Testing a bound from the variance for a hindered plane rotor

A plane rotor has H = −d²/dθ² + V with V = cos 2θ − (1/4) cos 3θ, on 2π-periodic functions and in units of its rotational constant. E₀ is its lowest energy. The ground state has no node, so work among states even in θ. With c = cos θ ∈ [−1, 1], V = −c³ + 2c² + 3c/4 − 1. The state ψ = 1 − 2c has mean energy η and variance σ². Let C = η − σ², which is Temple's formula with the free problem's first spacing. Prove or refute the claim E₀ ≥ C.

Bounds are rounded outwards (lower ones down, upper ones up), and in the proof C is rounded towards E₀. Gaps and percentages come from the rounded numbers as printed.

For ψ = 1 − 2c, (H − 1)ψ = 2c⁴ − 5c³ + c²/2 + 11c/4 − 2. Averaging over the normalized measure, ⟨cⁿ⁺²⟩/⟨cⁿ⟩ = (n + 1)/(n + 2) and odd moments vanish, so ⟨c²⟩ = 1/2, ⟨c⁴⟩ = 3/8, ⟨c⁶⟩ = 5/16 and ⟨c⁸⟩ = 35/128. Then
  ‖ψ‖² = ⟨4c² − 4c + 1⟩ = 2 + 1 = 3
  (ψ, (H − 1)ψ) = ⟨−4c⁵ + 12c⁴ − 6c³ − 5c² + 27c/4 − 2⟩ = 9/2 − 5/2 − 2 = 0
  ‖(H − 1)ψ‖² = ⟨4c⁸ − 20c⁷ + 27c⁶ + 6c⁵ − 141c⁴/4 + 91c³/4 + 89c²/16 − 11c + 4⟩ = 35/32 + 135/16 − 423/32 + 89/32 + 4 = 99/32
so η = 1 and σ² = (99/32)/3 = 33/32. So C = 1 − (33/32) = −1/32 > −0.032. Temple's inequality would need a proof that the rest of the spectrum in this sector lies above 1 + 1 = 2.

Take ψ = 1 − c²/3, so that ψ′ = (2c/3) sin θ. Averaging over the normalized measure, ⟨cⁿ⁺²⟩/⟨cⁿ⟩ = (n + 1)/(n + 2) and odd moments vanish, so ⟨c²⟩ = 1/2, ⟨c⁴⟩ = 3/8 and ⟨c⁶⟩ = 5/16. Then
  norm = ⟨c⁴/9 − 2c²/3 + 1⟩ = 1/24 − 1/3 + 1 = 17/24
  kinetic = ⟨−4c⁴/9 + 4c²/9⟩ = −1/6 + 2/9 = 1/18
  potential = ⟨−c⁷/9 + 2c⁶/9 + 3c⁵/4 − 13c⁴/9 − 3c³/2 + 8c²/3 + 3c/4 − 1⟩ = 5/72 − 13/24 + 4/3 − 1 = −5/36
and E₀ ≤ (1/18 − 5/36)/(17/24) = −2/17 < −0.117. That is less than C, so the claim is false.

A valid lower bound. For real W(θ), integrating ‖ψ′ + Wψ‖² by parts gives H = A†A + U, with A = d/dθ + W and U = V + W′ − W². As A†A ≥ 0, E₀ ≥ inf U, and a number lies under U if the difference can be written with no negative term. With W = (bc + a) sin θ, U = b²c⁴ + (2ab − 1)c³ + (a² − b² + 2b + 2)c² + (−2ab + a + 3/4)c − a² − b − 1, and inf U is largest near a = −0.181 and b = −0.845. For W = (−5c/6 − 1/6) sin θ,
  W′ = −5c²/3 − c/6 + 5/6 and W² = −25c⁴/36 − 5c³/18 + 2c²/3 + 5c/18 + 1/36
  U = 25c⁴/36 − 13c³/18 − c²/3 + 11c/36 − 7/36
  U + 5/16 = (25/36)(c² − 13c/25 − 2/5)² + (31/900)(c + 15/62)² + 11/2232 ≥ 0
so E₀ ≥ −5/16 > −0.313.

So −0.313 ≤ E₀ ≤ −0.117, a gap of 21% of the zero-point energy (0.939). Numerically (uncertified) E₀ ≈ −0.1257. On the same scale the lower bound misses it by 20%, and the upper by 0.93%. C ≈ −0.0313 lies above the numerical E₀ by 10% of that scale. The next level in this sector is near 1.46, against η ≈ 1.00.